Two qubits, and two modes with anisotropic and quadrature coupling

With Pauli matrices X, Y, Z and untruncated oscillators a and b, in units of a's quantum,
H = Z₁ + Z₂ + a†a + 0.5b†b + [(0.4(X₁ − X₂) + 0.2i(Y₁ − Y₂))a† + h.c.] + [0.3i(Y₁ + Y₂)b† + h.c.].
Bound the ground energy E from below, by sums of squares and by constraints on the ground state's moments.

Bounds are rounded outwards (lower ones down, upper ones up). Gaps and percentages come from the printed numbers, unless stated otherwise.

H is real and commutes with Z₁Z₂(−1)^(a†a + b†b) and the relabelling (2 → 1, 1 → 2, a → −a). A Ritz state with up to 10 quanta gives E ≤ −2.32342047, which is S ≈ 0.323 below the uncoupled level at −2.000. Dropping the squares A†A with A = 0.4(X₁ − X₂) + 0.2i(Y₁ − Y₂) + a and 0.5A†A with A = 0.6i(Y₁ + Y₂) + b leaves −0.76 + 1.16(Z₁ + Z₂) + 0.32X₁X₂ − 0.28Y₁Y₂, so E ≥ −3.1564, a gap of 2.6 S.

Any other squares A†A may be dropped too, if what remains acts on the qubits alone. Letting A combine a, a†, b, b† and qubit operators of the same symmetry gives −2.3550, closing 96% of that gap. Further terms in A, the best pair first, with the runners-up in brackets:
Z₁Z₂a and Z₁Z₂a†: −2.3461, 97% closed (in their place, the pair with Z₁Z₂b would reach about −2.3508 and that with Y₁Y₂b −2.3529).
(Z₁a − Z₂a) and (Z₁a† − Z₂a†): −2.3281, 99% closed (in their place, the pair with X₁X₂a would reach about −2.3421 and that with Y₁Y₂a −2.3421).

Pruned and rounded, such a certificate is H = R + Σ Qᵢⱼvᵢ†vⱼ, with Q positive semidefinite and given by its lower triangle:
v = (X₁ − X₂, i(Y₁ − Y₂), i(Y₁Z₂ − Z₁Y₂), a, a†, Z₁Z₂a, Z₁Z₂a†),
Q = [0.236; −0.22, 0.251; 0.012, 0.009, 0.042; 0.109, 0.023, 0.03, 0.437; 0.16, −0.177, −0.002, −0.006, 0.127; 0.001, 0.032, 0.128, −0.023, −0.01, 0.431; 0.033, −0.032, 0.003, 0.01, 0.023, 0.006, 0.005].
v = (X₁ + X₂, i(Y₁ + Y₂), b, b†),
Q = [0.278; −0.27, 0.274; −0.129, 0.184, 0.43; 0.129, −0.116, 0, 0.07].
Expanding reproduces H's terms with oscillators, for example:
X₁a: 0.109 + 0.16 + 0.128 + 0.003 = 0.4
iY₁a: −0.023 − 0.177 = −0.2
iY₁b: −0.184 − 0.116 = −0.3
a†a: 0.437 + 0.127 + 0.431 + 0.005 = 1
b†b: 0.43 + 0.07 = 0.5
X₁b: −0.129 + 0.129 = 0
X₁Z₂a: 0.032 − 0.032 = 0
iY₁Z₂a: −0.001 + 0.033 − 0.03 − 0.002 = 0
a²: −0.006 + 0.006 = 0
Z₁Z₂a²: 0.01 − 0.01 = 0
What remains is R = −2.364 + 0.002(Z₁ + Z₂) + 0.002(Y₁Y₂ + Z₁Z₂), whose lowest eigenvalue gives E ≥ −2.368. This short version closes 95% of the first gap.

Allowing every A that is linear in the oscillators is the same as minimizing ⟨H⟩ over moments of degree 2 with all ⟨A†A⟩ ≥ 0, and gives −2.32366. An eigenstate also has ⟨[H, O]⟩ = 0, which that optimum violates. Of the most violated cases, these four gain most, with shares from unrounded bounds:
[H, X₁b] = 0.3Z₁ − 0.3iX₁Y₂ − 0.5X₁b + 2iY₁b − 0.4(Z₁ab − Z₁a†b) − 0.6(Z₁b² − Z₁b†b) has the mean −0.0029. Imposed alone, it closes 1.8% of what is left.
[H, iY₁b] = 0.3 + 0.3Y₁Y₂ + 2X₁b − 0.5iY₁b − 0.8(Z₁ab + Z₁a†b) has the mean −0.0018. Imposed alone, it closes 1.3% of what is left.
[H, iY₁Z₂b] = 0.3Z₂ − 0.3iY₁X₂ + 2X₁Z₂b − 0.5iY₁Z₂b − 0.4i(Y₁X₂ab − Y₁X₂a†b) − 0.8(Y₁Y₂ab + Y₁Y₂a†b + Z₁Z₂ab + Z₁Z₂a†b) + 0.6i(Y₁X₂b² − Y₁X₂b†b) has the mean 0.0016. Imposed alone, it closes 1.0% of what is left.
[H, iY₁a] = 0.2 − 0.4Z₁ + 0.4iY₁X₂ − 0.2Y₁Y₂ + 2X₁a − iY₁a − 0.8(Z₁a² + Z₁a†a) has the mean −0.0016. Imposed alone, it closes under 1% of what is left.
A ground state has ⟨O†[H, O]⟩ ≥ 0 as well, since O cannot lower its energy. The cases that limit the fourth moments are
O = a²: ⟨0.8(X₁a†²a − X₂a†²a) + 0.4i(Y₁a†²a − Y₂a†²a) + 2a†²a²⟩ ≤ 0.
O = ab: ⟨0.3i(Y₁a†b†a + Y₂a†b†a) + 0.4(X₁a†b†b − X₂a†b†b) + 0.2i(Y₁a†b†b − Y₂a†b†b) + 1.5a†b†ab⟩ ≤ 0.
O = b²: ⟨0.6i(Y₁b†²b + Y₂b†²b) + b†²b²⟩ ≤ 0.

In the table O runs over the products whose commutator fits the degree, and ⟨Oᵢ†[H, Oⱼ]⟩ is a positive matrix.
constraints | moments | lower bound | gap/S | time
degree 2: squares | 38 | −2.32366 | 7.4e-4 | 20 ms
and [H, O] | 38 | −2.323521 | 3.1e-4 | 20 ms
and O†[H, O] | 38 | −2.323521 | 3.1e-4 | 40 ms
degree 4: squares alone | 157 | −2.32366 | 7.4e-4 | 0.1 s
and O†[H, O] for O = a², ab, b² | 157 | −2.3234286 | 2.5e-5 | 0.1 s
and [H, O] | 157 | −2.3234242 | 1.2e-5 | 0.1 s
and O†[H, O] | 157 | −2.32342048* | 3.1e-8 | 0.4 s
*Proved, but the solver was too inaccurate to tell whether these constraints give more.
Squares of degree 4 alone gain nothing, as their quartic terms cannot cancel. The solver's residuals are bounded with the ground state's ‖aᵏψ‖ ≤ 1.2ᵏ and ‖bᵏψ‖ ≤ 1.2ᵏ, which follow from taking those powers for O. Maximizing ⟨H⟩ under the last row's constraints gives E ≤ −2.3234203 with no trial state.

With ⟨H⟩ held below the Ritz bound, the sixth row encloses these moments of the equal mixture of ground states:
moment | first row's optimum (uncertified) | proved
⟨Z₁⟩ | −0.885 | [−0.8852, −0.8851]
⟨X₁a⟩ | −0.223 | [−0.2225, −0.2224]
⟨iY₁a⟩ | 0.170 | [0.1700, 0.1701]
⟨iY₁b⟩ | 0.152 | [0.1515, 0.1516]
⟨a²⟩ | 0.110 | [0.1099, 0.1100]
⟨a†a⟩ | 0.090 | [0.0892, 0.0893]
⟨b†b⟩ | 0.064 | [0.0630, 0.0631]